Bounds on the lowest ²Σ⁺ and ⁴Σ⁺ levels of LiH₃³⁺ (line with spacings R, 2R and R, R = 1.5 bohr)

Three electrons move in the continuum around fixed nuclei: Li, H(1), H(2) and H(3) lie on a line in that order, with spacings R, 2R and R, where R = 1.5. In atomic units Ĥ = h₁ + h₂ + h₃ + 1/r₁₂ + 1/r₁₃ + 1/r₂₃, with h = −∇²/2 − 3/r_Li − 1/r_H(1) − 1/r_H(2) − 1/r_H(3). Energies omit the nuclear repulsion, 1/1.5 + 3/1.5 + 1/3 + 1/4.5 + 3/4.5 + 3/6 ≈ 4.389. The point group is C∞v, of whose rotations about the z axis only multiples of 45° are used to sort the states. In each of the sectors ²Σ⁺ (totally symmetric) and ⁴Σ⁺, the levels are E₀ ≤ E₁ ≤ …, with each multiplet counted once. Enclose E₀.

Bounds are rounded outwards (lower ones and ρ down, upper ones up). Percentage gaps come from the printed numbers.

The simplest bound unites the centres. With the hydrogen-like g_A = −∇²/2 − 6/r_A, h = (1/2)g_Li + (1/6)g_H(1) + (1/6)g_H(2) + (1/6)g_H(3), so dropping the repulsion and filling each g's shells gives at least −40.5 for doublets (1s² 2s) and −27 for quartets (1s 2s 2p). The states of h below −0.806 are counted by the eigenvalues above 1 of its Birman–Schwinger kernel. Expanding that in 2024 Sturmians, with a bound on the rest, shows that eigenvalue number 30 is at most 0.98, so there are only 29: 11×σ + 6×π + 2×δ + φ. Gaussian orbitals |i⟩ approximate those, and 2×π + 5×σ more allow for correlation. Bounds on their residuals prove h ≥ Σ eᵢ|i⟩⟨i| − 0.806(1 − P), where P projects on all 38. These are the main ones used below, with their radius about the centre of charge, their mean inverse distance from each kind of centre (which shows where they sit) and their e:

orbital | √⟨r²⟩ | ⟨1/r_Li⟩ | ⟨1/r_H(1)⟩ | ⟨1/r_H(2)⟩ | ⟨1/r_H(3)⟩ | e
1σ | 2.05 | 2.99 | 0.68 | 0.22 | 0.17 | −5.569
2σ | 1.39 | 0.80 | 1.35 | 0.32 | 0.21 | −2.711
3σ | 3.06 | 0.23 | 0.33 | 1.11 | 0.79 | −2.142
1π | 2.33 | 0.80 | 0.60 | 0.24 | 0.17 | −2.070
4σ | 3.2 | 0.79 | 0.43 | 0.20 | 0.16 | −1.859
5σ | 3.0 | 0.40 | 0.47 | 0.52 | 0.64 | −1.615
6σ | 3.1 | 0.46 | 0.58 | 0.26 | 0.22 | −1.357
1δ | 3.2 | 0.40 | 0.39 | 0.23 | 0.18 | −1.224
1φ | 4.4 | 0.26 | 0.27 | 0.21 | 0.17 | −0.833

Without repulsion a configuration has its bare energy, the sum of its e. Bazley's projection restores part of the repulsion: by Cauchy–Schwarz, 1/r₁₂ is at least the operator that is (Q r₁₂ Q)⁻¹ on a set Q of orbital pairs and 0 elsewhere. One use of it is to split Ĥ into pairs, as half the sum of hᵢ + hⱼ + 2/rᵢⱼ. Each term is then above −7.309 (³Σ⁺) as a triplet and −8.190 (¹Σ⁺) as a singlet. That gives (3/4)(−7.309 − 8.190) ≥ −11.625 for doublets, which have on average 3/2 pairs of each kind, and (3/2)(−7.309) ≥ −10.964 for quartets, whose three pairs are all triplets. With the three projected repulsions kept together, a state with an electron outside P is only known to lie above the other two electrons' bound plus that electron's −0.806. That is a ceiling on the bounds, at −9.569 − 0.806 = −10.375 for doublets and −7.663 − 0.806 = −8.469 for quartets. With all pairs in Q, the sectors with the lowest bounds are:

sector | lowest configuration | bare | configurations | E₀ ≥
²Σ⁺ | (1σ)² 2σ | −5.569 − 5.569 − 2.711 = −13.849 | 2626 | −11.307
²Π | (1σ)² 1π | −5.569 − 5.569 − 2.070 = −13.208 | 3296 | −10.531
²Δ | (1σ)² 1δ | −5.569 − 5.569 − 1.224 = −12.362 | 2142 | ceiling
²Φ | (1σ)² 1φ | −5.569 − 5.569 − 0.833 = −11.971 | 1273 | ceiling
⁴Σ⁺ | 1σ 2σ 3σ | −5.569 − 2.711 − 2.142 = −10.422 | 1096 | −9.294
⁴Π | 1σ 2σ 1π | −5.569 − 2.711 − 2.070 = −10.350 | 1542 | −8.743
⁴Σ⁻ | 1σ (1π)² | −5.569 − 2.070 − 2.070 = −9.709 | 712 | ceiling
⁴Δ | 1σ 2σ 1δ | −5.569 − 2.711 − 1.224 = −9.504 | 980 | ceiling
⁴Φ | 1σ 2σ 1φ | −5.569 − 2.711 − 0.833 = −9.113 | 576 | ceiling

The next bare energies in ²Σ⁺ are (1σ)² 3σ at −13.280, (1σ)² 4σ at −12.997 and (1σ)² 5σ at −12.753. The next bare energies in ⁴Σ⁺ are 1σ 2σ 4σ at −10.139, 1σ 2σ 5σ at −9.895 and 1σ 2σ 6σ at −9.637. With Q limited to pairs of the lowest orbitals (41 s in all), the ceiling and the first two levels' bounds are:

orbitals | ²Σ⁺ ceiling | E₀ ≥ | E₁ ≥ | ⁴Σ⁺ ceiling | E₀ ≥ | E₁ ≥
2 | −10.561 | −11.898 | −11.615 | −8.518 | −9.847 | −9.572
3 | −10.560 | −11.614 | −11.497 | −8.510 | −9.564 | −9.363
5 | −10.557 | −11.611 | −11.493 | −8.510 | −9.564 | −9.363
7 | −10.529 | −11.464 | −11.226 | −8.500 | −9.339 | −9.052
11 | −10.523 | −11.456 | −11.216 | −8.494 | −9.328 | −8.718
18 | −10.521 | −11.454 | −11.210 | −8.491 | −9.323 | −8.713
29 | −10.511 | −11.444 | −11.199 | −8.490 | −9.320 | −8.707
33 | −10.505 | −11.437 | −11.184 | −8.483 | −9.312 | −8.698
38 | −10.375 | −11.307 | −11.036 | −8.469 | −9.294 | −8.677

For a normalized ψ of K symmetrized correlated Gaussians, λ = ⟨Ĥ⟩ is an upper bound and r = (Ĥ − λ)ψ is the residual. If λ < ρ ≤ E₁, then (Ĥ − E₀)(Ĥ − ρ) ≥ 0, which gives Temple's E₀ ≥ λ − ‖r‖²/(ρ − λ). Even with half its kinetic energy, h is certified to stay above −11.9. So with T the electrons' kinetic energy and any s > 0, Ĥ + c ≥ (T + s)/2 for c = 35.7 + s/2. Dividing the product by Ĥ + c discounts the residual's short wavelengths, and gives the weighted bound E₀ ≥ λ − μ(ρ + c)/(ρ − λ) for a certified μ ≥ 2⟨r|(T + s)⁻¹|r⟩. Both norms are rounded up far enough to cover the rounding of λ.

²Σ⁺ has ρ = −11.036, s = 10 and c = 40.7:

K | λ | ‖r‖² | μ | Temple's bound | weighted bound | seconds
4 | −10.993 | 25.8 | 0.179 | no bound | no bound | 0.3
8 | −11.085 | 14.4 | 0.0801 | −305.0 | −59.577 | 0.5
16 | −11.127 | 14.4 | 0.0425 | −169.4 | −24.982 | 1.3
32 | −11.145 | 7.51 | 0.0153 | −80.1 | −15.309 | 3.7
64 | −11.152 | 4.60 | 0.00445 | −50.9 | −12.290 | 13
128 | −11.154 | 2.49 | 0.000960 | −32.3 | −11.396 | 52
256 | −11.1546 | 1.22 | 0.000180 | −21.5 | −11.1997 | 200

In the last row ρ − λ = 0.1186, so the weighted bound subtracts 0.000180·29.664/0.1186 ≤ 0.0451.

⁴Σ⁺ has ρ = −8.677, s = 10 and c = 40.7:

K | λ | ‖r‖² | μ | Temple's bound | weighted bound | seconds
4 | −9.082 | 18.2 | 0.151 | −54.1 | −21.022 | 0.3
8 | −9.187 | 14.2 | 0.0977 | −37.1 | −15.322 | 0.7
16 | −9.239 | 10.4 | 0.0451 | −27.8 | −11.809 | 1.5
32 | −9.261 | 6.81 | 0.0171 | −21.0 | −10.199 | 4.4
64 | −9.270 | 4.27 | 0.00546 | −16.48 | −9.565 | 15
128 | −9.2732 | 2.08 | 0.00143 | −12.77 | −9.3501 | 51
256 | −9.2738 | 1.10 | 0.000290 | −11.12 | −9.2894 | 210

In the last row ρ − λ = 0.5968, so the weighted bound subtracts 0.000290·32.023/0.5968 ≤ 0.0156.

Here are the lower bounds together. In brackets is each one's gap to the best upper bound, relative to the ionization energy (the ion's ground energy, from a separate trial function, less this level's upper bound: −9.422 + 11.154 = 1.732 for ²Σ⁺) and the mean electron repulsion (1.091 for ⁴Σ⁺).

method | ²Σ⁺ | ⁴Σ⁺
united centres | −40.5 (1694%) | −27 (1625%)
bare | −13.849 (156%) | −10.422 (105%)
pairs | −11.625 (27%) | −10.964 (155%)
Bazley, 38 orbitals | −11.307 (8.8%) | −9.294 (1.9%)
Temple | −21.5 (597%) | −11.12 (169%)
weighted | −11.1997 (2.6%) | −9.2894 (1.4%)
E₀ ∈ | [−11.1997, −11.1546] | [−9.2894, −9.2738]

⁴Σ⁺ − ²Σ⁺ is in [1.8652, 1.9259], and the first row whose bound on ⁴Σ⁺ proves that order is "bare". Adding at least 4.388 for the centres puts ²Σ⁺ above −6.812, at least 0.910 above separated ground-state Li⁺ + H + H⁺ + H⁺ (at most −(3 − 5/16)² − 1/2 ≤ −7.722, by a screened 1s² trial function). Adding at least 4.388 for the centres puts ⁴Σ⁺ above −4.902, at least 0.598 above separated ground-state Li²⁺ + H + H + H⁺ (−9/2 − 1/2 − 1/2 = −5.5). The lowest doublet is ²Σ⁺, as the same methods give ²Π ≥ −10.531 and at least −10.375 in every other sector. The lowest quartet is ⁴Σ⁺, as the same methods give ⁴Π ≥ −8.743 and at least −8.469 in every other sector. The last trial functions have these means, which are not bounds (Σ runs over the electrons or their pairs, and equivalent centres are averaged):

state | kinetic energy | r₁₂ | Σ1/rᵢⱼ | Σ1/r_Li | Σ1/r_H(1) | Σ1/r_H(2) | Σ1/r_H(3)
²Σ⁺ | 7.934 | 3.55 | 1.996 | 5.560 | 1.728 | 1.500 | 1.176
⁴Σ⁺ | 6.516 | 3.68 | 1.091 | 3.899 | 2.262 | 1.603 | 1.318